Consistent marginals for the spin-1 XXZ bond-alternating chain

Each cell n ∈ ℤ has spins aₙ and bₙ of length 1 (ħ = 1), and

H = Σₙ [aˣₙbˣₙ + aʸₙbʸₙ + 0.5 (aᶻₙbᶻₙ + bˣₙaˣₙ₊₁ + bʸₙaʸₙ₊₁) + 0.25 bᶻₙaᶻₙ₊₁].

Bound the ground-state energy per cell, e, by requiring a cluster's density matrix to look translation invariant.

Gaps and percentages come from the printed, rounded numbers, unless stated otherwise.

On the consecutive sites a₁, b₁, a₂, sharing each term equally among its copies gives

K = aˣ₁bˣ₁ + aʸ₁bʸ₁ + (1/2) (aᶻ₁bᶻ₁ + bˣ₁aˣ₂ + bʸ₁aʸ₂) + (1/4) bᶻ₁aᶻ₂,

whose translates add up to H. The sectors of K begin at −2.0686 for total Sᶻ = 0 (7 states), −1.952 for ±1 (6), −0.981 for ±2 (3) and 0.75 for ±3 (1). The lowest is a root of 16λ⁴ + 12λ³ − 58λ² − 21λ + 18. So e ≥ −2.0686 (bounds are verified and rounded outwards). Averaged over translations, the true state has the same reduced density matrix (marginal) on a₁ and a₂, and minimizing ⟨K⟩ under that condition raises the bound to −2.0342. To see what matters, each row below requires one more operator to have the same mean on all its copies in the cluster. Each was picked for its gain and simplicity, from up to 13 tried at that step. Any last rows that gained almost nothing are left out.

operator | copies' means in the previous optimal density matrix | e ≥ | part of the full gain so far
(aᶻₙ)² | 0.51, 0.29 | −2.0342 | 100%

The multipliers of these conditions add terms that cancel between translates. Rounded, they give the certificate

K′ = aˣ₁bˣ₁ + aʸ₁bʸ₁ + 0.5 aᶻ₁bᶻ₁ + 0.5 (bˣ₁aˣ₂ + bʸ₁aʸ₂) + 0.25 bᶻ₁aᶻ₂ + 0.25 (aᶻ₁)² − 0.25 (aᶻ₂)².

On |1, 0, −1⟩, |1, −1, 0⟩, |0, 1, −1⟩, |0, 0, 0⟩, |0, −1, 1⟩, |−1, 1, 0⟩, |−1, 0, 1⟩ the matrix is [[0, 0.5, 1, 0, 0, 0, 0], [0.5, −0.25, 0, 1, 0, 0, 0], [1, 0, −0.5, 0.5, 0, 0, 0], [0, 1, 0.5, 0, 0.5, 1, 0], [0, 0, 0, 0.5, −0.5, 0, 1], [0, 0, 0, 1, 0, −0.25, 0.5], [0, 0, 0, 0, 1, 0.5, 0]]. The sectors of K′ begin at −2.0355 for total Sᶻ = 0, −2.015 for ±1, −1.071 for ±2 and 0.75 for ±3. The lowest is a root of 8λ⁴ + 6λ³ − 29λ² − 12λ + 9. So e ≥ −2.0355. The last row's −2.0342 uses the multipliers before rounding, in a separate certificate.

On a₁…a₃, equal shares give −1.9963, and equal marginals on a₁b₁a₂ and a₂b₂a₃ give −1.9425.

operator | copies' means in the previous optimal density matrix | e ≥ | part of the full gain so far | lost if only this row is dropped (from unrounded values)
bˣₙaˣₙ₊₁ + bʸₙaʸₙ₊₁ | −0.78, −1.14 | −1.9591 | 69% | 10%
(aᶻₙ)² | 0.53, 0.54, 0.20 | −1.9528 | 81% | 3%
aˣₙbˣₙ + aʸₙbʸₙ | −1.284, −1.232 | −1.9458 | 94% | 3%
(bᶻₙ)² | 0.565, 0.534 | −1.9449 | 96% | 3%
aˣₙbˣₙ(aᶻₙ₊₁)² + aʸₙbʸₙ(aᶻₙ₊₁)² | −0.659, −0.647 | −1.9436 | 98% | 2%

Rounded, the multipliers of these conditions give

K″ = 0.35 (aˣ₁bˣ₁ + aʸ₁bʸ₁) + 0.65 (aˣ₂bˣ₂ + aʸ₂bʸ₂) + 0.25 aᶻ₁bᶻ₁ + 0.25 aᶻ₂bᶻ₂ + 0.35 (bˣ₁aˣ₂ + bʸ₁aʸ₂) + 0.15 (bˣ₂aˣ₃ + bʸ₂aʸ₃) + 0.125 bᶻ₁aᶻ₂ + 0.125 bᶻ₂aᶻ₃ + 0.05 (aᶻ₁)² − 0.25 (aᶻ₂)² + 0.2 (aᶻ₃)² + 0.1 (bᶻ₁)² − 0.1 (bᶻ₂)² − 0.2 [aˣ₁bˣ₁(aᶻ₂)² + aʸ₁bʸ₁(aᶻ₂)²] + 0.2 [aˣ₂bˣ₂(aᶻ₃)² + aʸ₂bʸ₂(aᶻ₃)²].

The lowest sectors of K″ begin at −1.943 for total Sᶻ = 0, −1.9458 for ±1 and −1.732 for ±2. So e ≥ −1.9458. The last row's −1.9436 uses the multipliers before rounding, and the full −1.9425 uses all the conditions, in separate certificates.

Matrix-product states of bond dimension χ give e ≤ −1.838 (χ = 2), −1.889 (χ = 4), −1.895 (χ = 8) and −1.896 (χ = 16 to 32). The best product state found has −1.500, so the correlation energy is about 0.396. The table's three lower bounds impose no condition, equal means for the terms of H, and equal marginals. The gap from the third to −1.896 is given relative to the correlation energy.

best cluster tried of each length | states | no condition | terms of H | marginals | gap | time
a₁b₁a₂ | 27 | −2.0686 | −2.0686 | −2.0342 | 35% | 0.5 s
a₁…b₂ | 81 | −2.006 | −2.006 | −2.003 | 27% | 0.09 s
a₁…a₃ | 243 | −1.9963 | −1.952 | −1.9425 | 12% | 0.3 s
a₁…b₃ | 729 | −1.963 | −1.941 | −1.940 | 11% | 1 s

Hence −1.940 ≤ e ≤ −1.896. The lower bound comes from the marginals on a₁…b₃, by a separate certificate that is not printed. On a₁…b₃, operators outside H close 2% of the gap left at −1.941.

uncertified mean | optimum on 3 spins | on 6 | trial state
aˣₙbˣₙ + aʸₙbʸₙ | −1.218 | −1.258 | −1.259
aᶻₙbᶻₙ | −0.275 | −0.398 | −0.397
bˣₙaˣₙ₊₁ + bʸₙaʸₙ₊₁ | −1.218 | −0.883 | −0.809
bᶻₙaᶻₙ₊₁ | −0.275 | −0.167 | −0.139
(aᶻₙ)² | 0.425 | 0.546 | 0.546

The optimum has entropy under 0.01 bits on a₁b₁a₂ but 1.41 on a₁, a drop that no translation-invariant state can have. On a₁…b₃ the drop is 1.3 bits.

With coefficient g on O = bᶻₙaᶻₙ₊₁, equal marginals within a₁…b₃ and freshly optimized trial states with χ ≤ 16 give:

g | e ≥ | e ≤ | product state | gap | ⟨O⟩ at the optimum | in the trial state
0.125 | −1.922 | −1.881 | −1.500 | 11% | −0.130 | −0.105
0.25 | −1.940 | −1.896 | −1.500 | 11% | −0.167 | −0.138
0.375 | −1.963 | −1.916 | −1.500 | 11% | −0.206 | −0.177
0.5 | −1.992 | −1.941 | −1.500 | 12% | −0.247 | −0.223
0.75 | −2.065 | −2.011 | −1.500 | 11% | −0.343 | −0.336